Which excitation classes a density-matrix bound needs: cyanic acid (HOCN), (8e, 8o)

The model geometry is planar Cs, with these bond lengths in Å: C–O 1.29; C–N 1.16; O–H 0.96. Angles: O–C–N 180°, H–O–C 112°. H is the Coulomb Hamiltonian of 8 electrons in the 8 natural orbitals of a ¹A′ CASSCF/cc-pVDZ solution, with 7 inner orbitals (6 a′, 1 a″) kept full. This finite model is defined by its integrals in double precision, and its lower bounds say nothing about the continuum.

Orbitals (Cs labels; main atomic weights):
1 (a′): σ(C–O); O 2p 58%, C 2s 22%
2 (a′): σ(C–N); N 2p 56%, C 2p 23%
3 (a″): π(C–N); N 2p 57%, C 2p 41%
4 (a′): in-plane π(C–N); N 2p 54%, C 2p 44%
5 (a′): in-plane π*(C–N); C 2p 50%, N 2p 45%
6 (a″): π*(C–N); C 2p 52%, N 2p 42%
7 (a′): σ*(C–O, C–N); C 2s 56%, N 2p 17%
8 (a′): σ*(C–O, C–N); C 2p 47%, O 2p 14%, N 2s 12%, non-valence 10%

The determinant Φ with occupations |22220000⟩ lies at −167.7373 hartree. E is H's lowest singlet eigenvalue, in millihartree (mEh) from there, and −E will be called the correlation energy. If operators are sorted by whether each index is filled or empty in Φ, which classes tighten the lower bound?

Energy bounds are rounded outwards (lower ones down, upper ones up). The gaps and percentages that follow come from the printed numbers.

⟨H⟩ is linear in the one- and two-electron density matrices (the moments), so its minimum under conditions that every state obeys is a lower bound, here certified in interval arithmetic. The minimizing moments are called the optimum. With annihilators a, occupations n = a†a and their total N, ⟨B†B⟩ ≥ 0 for any linear combination B of monomials aa (D), a†a† (Q) or a†a (G). For aaa (T1) or a†aa (T2), the three-electron terms cancel in ⟨B†B + BB†⟩ ≥ 0. The moments are spin-invariant, and obey the sum rules ⟨X(N − 8)⟩ = ⟨XS_z⟩ = 0 for X = 1 or a†a.

Full CI (924 ¹A′ functions) gives a state Ψ with the leading weights |22220000⟩ 0.927, |22111100⟩ 0.017, |22202000⟩ 0.014, |22020200⟩ 0.013, |21211010⟩ 0.0054, |21120110⟩ 0.0053 and occupations 1.983, 1.979, 1.944, 1.941, 0.059, 0.055, 0.027, 0.011. Ψ proves E ≤ −144.634 and is numerically exact, so a lower bound's gap to that is its own slack. DQG gives E ≥ −156.42 in 0.2 s, a gap of 11.786 mEh, or 8.1% of the correlation energy.

Write o for an annihilator on the filled orbitals 1, 2, 3 and 4, and v for one on the empty 5, 6, 7 and 8. The column Φ has ⟨B†B⟩, or ⟨B†B + BB†⟩, in Φ for a monomial B on distinct spin orbitals. Moments are uncertified. Barring one class of monomials from the B of DQG gives:
class | monomials | Φ | E ≥ without it | factor on the gap
oo (D) | C(8,2) = 28 | 1 | −161.51 | ×1.43
ov (D) | 8×8 = 64 | 0 | −157.82 | ×1.12
vv (D) | C(8,2) = 28 | 0 | −161.75 | ×1.45
o†o† (Q) | C(8,2) = 28 | 0 | −161.06 | ×1.39
o†v† (Q) | 8×8 = 64 | 0 | −158.06 | ×1.14
v†v† (Q) | C(8,2) = 28 | 1 | −160.88 | ×1.38
o†o (G) | 8×8 = 64 | 0 | −208.5 | ×5.42
o†v (G) | 8×8 = 64 | 0 | −784 | ×54.2
v†o (G) | 8×8 = 64 | 1 | −780 | ×53.9
v†v (G) | 8×8 = 64 | 0 | −209.0 | ×5.46

Without vv, the optimum violates D, for example on orbitals 4 [in-plane π(C–N)] and 5 [in-plane π*(C–N)]. Take B₁ = a₄↓a₄↑ and B₂ = a₅↓a₅↑.
rounded mean of | Ψ | optimum
B₁†B₁ = n₄↑n₄↓ | 0.958 | 0.956
B₂†B₂ = n₅↑n₅↓ | 0.016 | 0.015
B₁†B₂ = a†₄↑a†₄↓a₅↓a₅↑ | −0.122 | −0.137
In the last column the cross term's size exceeds the Cauchy–Schwarz limit √(0.956×0.015) = 0.120. For B = B₁ + 6B₂, ⟨B†B⟩ = 0.956 + 36×0.015 − 12×0.137 = −0.148, against 0.070 in Ψ.

Without o†o†, the optimum violates Q, for example on orbitals 3 [π(C–N)] and 6 [π*(C–N)]. Take B₁ = a†₆↑a†₆↓ and B₂ = a†₃↑a†₃↓.
rounded mean of | Ψ | optimum
B₁†B₁ = (1−n₆↑)(1−n₆↓) = 1 − n₆↑ − n₆↓ + n₆↑n₆↓ | 0.960 | 0.959
B₂†B₂ = (1−n₃↑)(1−n₃↓) = 1 − n₃↑ − n₃↓ + n₃↑n₃↓ | 0.015 | 0.011
B₁†B₂ = a₆↓a₆↑a†₃↑a†₃↓ = a†₃↑a†₃↓a₆↓a₆↑ | −0.116 | −0.130
In the last column the cross term's size exceeds the Cauchy–Schwarz limit √(0.959×0.011) = 0.103. For B = B₁ + 6B₂, ⟨B†B⟩ = 0.959 + 36×0.011 − 12×0.130 = −0.205, against 0.108 in Ψ.

Without o†v, the optimum violates G, for example on orbitals 3 [π(C–N)], 4 [in-plane π(C–N)], 5 [in-plane π*(C–N)] and 6 [π*(C–N)]. Take B₁ = a†₆↑a₃↑, B₂ = a†₄↑a₅↑ and B₃ = a†₄↓a₅↓.
rounded mean of | Ψ | optimum
B₁†B₁ = n₃↑(1−n₆↑) = n₃↑ − n₃↑n₆↑ | 0.970 | 0.881
B₂†B₂ = (1−n₄↑)n₅↑ = n₅↑ − n₄↑n₅↑ | 0.027 | 0.118
B₃†B₃ = (1−n₄↓)n₅↓ = n₅↓ − n₄↓n₅↓ | 0.027 | 0.118
B₁†B₂ = a†₃↑a₆↑a†₄↑a₅↑ = −a†₃↑a†₄↑a₆↑a₅↑ | −0.048 | −0.322
B₁†B₃ = a†₃↑a₆↑a†₄↓a₅↓ = −a†₃↑a†₄↓a₆↑a₅↓ | −0.077 | −0.322
B₂†B₃ = a†₅↑a₄↑a†₄↓a₅↓ = −a†₄↓a†₅↑a₅↓a₄↑ | 0.010 | 0.000
For B = B₁ + B₂ + B₃, the last column gives ⟨B†B⟩ = 0.881 + 0.118 + 0.118 − 2×0.322 − 2×0.322 + 2×0.000 = −0.171, against 0.794 in Ψ.

Now add one three-index class to DQG. An eigenvalue is the least value of a condition's mean square over B with coefficients of norm 1, here at the DQG optimum (– if above −10⁻⁵).
class | monomials | Φ | eigenvalue | E ≥ | gap closed
ooo (T1) | C(8,3) = 56 | 1 | – | −156.42 | 0%
oov (T1) | C(8,2)×8 = 224 | 0 | −0.0037 | −154.15 | 19%
ovv (T1) | 8×C(8,2) = 224 | 0 | −0.0037 | −154.00 | 21%
vvv (T1) | C(8,3) = 56 | 1 | – | −156.42 | 0%
o†oo (T2) | 8×C(8,2) = 224 | 0 | −0.0030 | −156.26 | 1.4%
o†ov (T2) | 8×8×8 = 512 | 0 | −0.0050 | −153.55 | 24%
o†vv (T2) | 8×C(8,2) = 224 | 1 | – | −156.42 | 0%
v†oo (T2) | 8×C(8,2) = 224 | 1 | – | −156.42 | 0%
v†ov (T2) | 8×8×8 = 512 | 0 | −0.0030 | −154.68 | 15%
v†vv (T2) | 8×C(8,2) = 224 | 0 | −0.00020 | −156.42 | 0%

Within o†ov, the DQG optimum violates T2, for example on orbitals 1 [σ(C–O)], 3 [π(C–N)] and 7, 8 [σ*(C–O, C–N)]. Take B₁ = a†₃↓a₇↑a₁↑ and B₂ = a†₃↓a₈↑a₁↑ (braces are anticommutators).
rounded mean of | Ψ | DQG
{B₁†, B₁} = n₁↑(1−n₃↓)n₇↑ + (1−n₁↑)n₃↓(1−n₇↑) = n₃↓ − n₁↑n₃↓ + n₁↑n₇↑ − n₃↓n₇↑ | 0.0062 | 0.0052
{B₂†, B₂} = n₁↑(1−n₃↓)n₈↑ + (1−n₁↑)n₃↓(1−n₈↑) | 0.0053 | 0.0021
{B₁†, B₂} = [n₁↑(1−n₃↓) − (1−n₁↑)n₃↓]a†₇↑a₈↑ = (n₁↑ − n₃↓)a†₇↑a₈↑ | −0.0046 | −0.0048
In the last column the cross term's size exceeds the Cauchy–Schwarz limit √(0.0052×0.0021) = 0.0033. For B = B₁ + B₂, ⟨B†B + BB†⟩ = 0.0052 + 0.0021 − 2×0.0048 = −0.0023, against 0.0023 in Ψ. Alone, this 2×2 block gives E ≥ −156.38, closing 0.3% of the gap.

Two classes in the same B also bring their cross terms. The best six of the 21 pairs within T1 or T2:
pair | their separate shares | E ≥ | gap closed
o†ov with v†vv | 24% and 0% | −151.11 | 45%
o†oo with v†ov | 1.4% and 15% | −151.72 | 40%
oov with ovv | 19% and 21% | −151.95 | 38%
ooo with ovv | 0% and 21% | −152.05 | 37%
o†ov with v†oo | 24% and 0% | −152.05 | 37%
o†ov with v†ov | 24% and 15% | −152.43 | 34%

Across o†ov and v†vv, the DQG optimum violates T2, for example on orbitals 2 [σ(C–N)] and 7, 8 [σ*(C–O, C–N)]. Take B₁ = a†₂↓a₈↑a₂↑ and B₂ = a†₈↓a₈↑a₇↑.
rounded mean of | Ψ | DQG
{B₁†, B₁} = n₂↑(1−n₂↓)n₈↑ + (1−n₂↑)n₂↓(1−n₈↑) = n₂↓ − n₂↑n₂↓ + n₂↑n₈↑ − n₂↓n₈↑ | 0.00640 | 0.00714
{B₂†, B₂} = n₇↑n₈↑(1−n₈↓) + (1−n₇↑)(1−n₈↑)n₈↓ | 0.00165 | 0.00097
{B₁†, B₂} = [n₈↑ + (1−n₈↑)]a†₂↑a†₈↓a₇↑a₂↓ = a†₂↑a†₈↓a₇↑a₂↓ | 0.00224 | 0.00287
In the last column the cross term's size exceeds the Cauchy–Schwarz limit √(0.00714×0.00097) = 0.00263. For B = B₁ − 3B₂, ⟨B†B + BB†⟩ = 0.00714 + 9×0.00097 − 6×0.00287 = −0.00135, against 0.00781 in Ψ. Alone, this 2×2 block gains next to nothing.

Across o†oo and v†ov, the DQG optimum violates T2, for example on orbitals 2 [σ(C–N)], 3 [π(C–N)], 4 [in-plane π(C–N)], 5 [in-plane π*(C–N)], 6 [π*(C–N)] and 7 [σ*(C–O, C–N)]. Take B₁ = a†₄↓a₃↓a₃↑, B₂ = a†₅↓a₆↑a₃↓ and B₃ = a†₅↓a₇↑a₂↓, with {B₁†, B₃} = 0.
rounded mean of | Ψ | DQG
{B₁†, B₁} = n₃↑n₃↓(1−n₄↓) + (1−n₃↑)(1−n₃↓)n₄↓ = n₄↓ + n₃↑n₃↓ − n₃↑n₄↓ − n₃↓n₄↓ | 0.03289 | 0.03679
{B₂†, B₂} = n₃↓(1−n₅↓)n₆↑ + (1−n₃↓)n₅↓(1−n₆↑) | 0.00843 | 0.00589
{B₃†, B₃} = n₂↓(1−n₅↓)n₇↑ + (1−n₂↓)n₅↓(1−n₇↑) | 0.00898 | 0.00580
{B₁†, B₂} = −[n₃↓ + (1−n₃↓)]a†₃↑a†₅↓a₆↑a₄↓ = −a†₃↑a†₅↓a₆↑a₄↓ | 0.01359 | 0.01420
{B₂†, B₃} = [(1−n₅↓) + n₅↓]a†₃↓a†₆↑a₇↑a₂↓ = a†₃↓a†₆↑a₇↑a₂↓ | −0.00145 | −0.00247
For B = B₁ − 3B₂ − B₃, the last column gives ⟨B†B + BB†⟩ = 0.03679 + 9×0.00589 + 0.00580 − 6×0.01420 − 6×0.00247 = −0.00442, against 0.02750 in Ψ. Alone, this 3×3 block gains next to nothing.

From the best pair, classes are added according to the eigenvalue that they expose at the last optimum.
added | eigenvalue | spin-adapted operators | E ≥ | gap over −E | DQG gap closed | seconds
o†ov, v†vv | −0.0052 | 280 | −151.11 | 4.5% | 45% | 0.5
v†oo | −0.0037 | 368 | −148.03 | 2.3% | 71% | 0.8
v†ov | −0.0017 | 560 | −146.616 | 1.4% | 83% | 1.9
o†oo | −0.00064 | 648 | −145.931 | 0.90% | 89% | 3.0
o†vv | −0.00011 | 736 | −145.461 | 0.57% | 93% | 3.6
ooo, oov, ovv, vvv | not calculated | 960 | −145.461 | 0.57% | 93% | 3.9

With 29% of the operators, o†ov and v†vv bring 48% of what all of T1 and T2 bring.